Ground-state energy of soft matter in 3 dimensions with the flat-topped repulsion exp(−r⁵)

Identical classical particles lie in 3 dimensions at mean density 1, with the pair energy v(r) = exp(−r⁵). They may coincide. Bound e₀, the infimum of the energy per particle e over all periodic configurations, with any cell and any number of particles in it.

Bounds are rounded outwards (lower ones down, upper ones up). Unless stated otherwise, gaps come from the printed bounds.

Poisson summation gives, for any smooth and rapidly falling radial h,
e = [ĥ(0) − h(0)]/2 + ½ Σ n (v − h)(r) + ½ Σ m ĥ(k),
where n is the mean number of partners at distance r, m ≥ 0 is the Bragg intensity at |k| > 0 (1 for each reciprocal vector of a lattice), and transforms use exp(−2πik·x). The first term is Cohn and Kumar's bound if h ≤ v and ĥ ≥ 0. Numerically v̂(0) = 3.743, and v̂ dips to −0.17 at k = 0.91, so h = v isn't allowed. The bcc crystal has its first Bragg shell at 1.122, and putting that at the dip would take (1.122/0.91)³ = 1.9 particles per site.

The best trial crystal from a wider scan, and four of its rivals, with each pair on a site costing v(0) = 1. Both v and e use the unrounded r, and e covers all shells, with the tail bounded.
crystal | per site | first three r (n) on other sites | v(r) | e, at most
fcc | 2 | 1.414 (24), 2 (12), 2.449 (48) | 0.00349, <10⁻¹², <10⁻¹² | 0.5420
ideal hcp | 2 | 1.414 (24), 2 (12), 2.309 (4) | 0.00349, <10⁻¹², <10⁻¹² | 0.5420
bcc | 2 | 1.375 (16), 1.587 (12), 2.245 (24) | 0.00737, 4.19×10⁻⁵, <10⁻¹² | 0.560
bcc | 1 | 1.091 (8), 1.26 (6), 1.782 (12) | 0.213, 0.0418, 1.6×10⁻⁸ | 0.978
A15 | 1 | 1 (1.5), 1.118 (6), 1.225 (6) | 0.368, 0.174, 0.0636 | 0.990
Thick alternating slabs of two crystals do better: fcc with 2 per site (volume 0.93 per particle, e ≤ 0.5799) and fcc with 1 per site (volume 1.5 per particle, e ≤ 0.1808). The lever rule gives them 50/57 and 7/57 of the particles, so e₀ ≤ 0.5309.

A certificate of degree 3. With x = 0.6πr² and y = πk²/0.6, the transform takes x, x², x³ times e⁻ˣ to 1.5 − y, 3.75 − 5y + y², 13.125 − 26.25y + 10.5y² − y³ times 0.6^(−3/2) e⁻ʸ. So
h = (0.999 + 0.116x + 0.00802x² − 0.0283x³) e⁻ˣ has
ĥ = 0.6^(−3/2) (0.8316375 + 0.586775y − 0.28913y² + 0.0283y³) e⁻ʸ.
Interval arithmetic proves h ≤ v and ĥ ≥ 0. It's nearly tight at r = 0 (v = 1.000, h = 0.9990), r = 1.35 (v = 0.01129, h = 0.01111) and k = 1.04 (ĥ = 0.00016). With ĥ(0) = 1.7894 it gives e₀ ≥ 0.39.

Higher degrees, verified in the same way, with the best of five widths. Gaps are relative to the upper bound. The shells (uncertified) are the first with a weight over 0.001 in the relaxed optimum, the cheapest n, m ≥ 0 that obey Poisson's formula to that degree. No configuration need have them.
degree | x/πr² | r (n) | k (m) | lower bound | gap | seconds (for that width)
3 | 0.6 | 0 (0.51), 1.346 (23.7) | 1.036 (17.7) | 0.398 | 25% | 0.02
7 | 0.6 | 0 (0.63), 1.348 (22.3), 2.282 (59.5) | 0.973 (13.7), 1.706 (62.6) | 0.4454 | 16% | 0.05
15 | 0.5 | 0 (0.65), 1.348 (22.1), 2.212 (41.8) | 0.967 (13.4), 1.588 (25.7) | 0.4508 | 15% | 0.06
27 | 0.6 | 0 (0.65), 1.348 (22.1), 2.209 (41) | 0.967 (13.4), 1.585 (24.9) | 0.4509 | 15% | 0.2
41 | 1.5 | 0 (0.65), 1.348 (22.1), 2.209 (40.9) | 0.967 (13.4), 1.584 (24.9) | 0.4509 | 15% | 0.3
So 0.4509 ≤ e₀ ≤ 0.5309.

The gap, from unrounded values, shell by shell in the best trial state (within a slab, m is multiplied by its density):
crystal, per site | shell | n or m | share of gap
fcc, 2 | r = 0 | 1 | under 0.1%
fcc, 2 | r = 1.38 | 24 | 8.3%
fcc, 2 | k = 0.887 | 8.6 | 33.1%
fcc, 2 | k = 1.024 | 6.45 | 5.9%
fcc, 1 | r = 1.285 | 12 | 3.6%
fcc, 1 | r = 1.817 | 6 | 1.8%
fcc, 1 | k = 0.953 | 5.33 | 0.1%
fcc, 1 | k = 1.101 | 4 | 1.6%
The density difference between the slabs, which is intensity near k = 0, supplies 29.9%. Farther shells supply 15.7%.

The last h also proves e₀ ≥ 0.9509ρ − 0.5 at every density ρ. If no two particles are closer than r₀, h ≤ v is only needed beyond it, and degree 41 gives e ≥ 0.4763 for r₀ = 0.2, e ≥ 0.5108 for r₀ = 0.3 and e ≥ 0.6257 for r₀ = 0.5. So no configuration that keeps all particles 0.5 apart can reach e₀.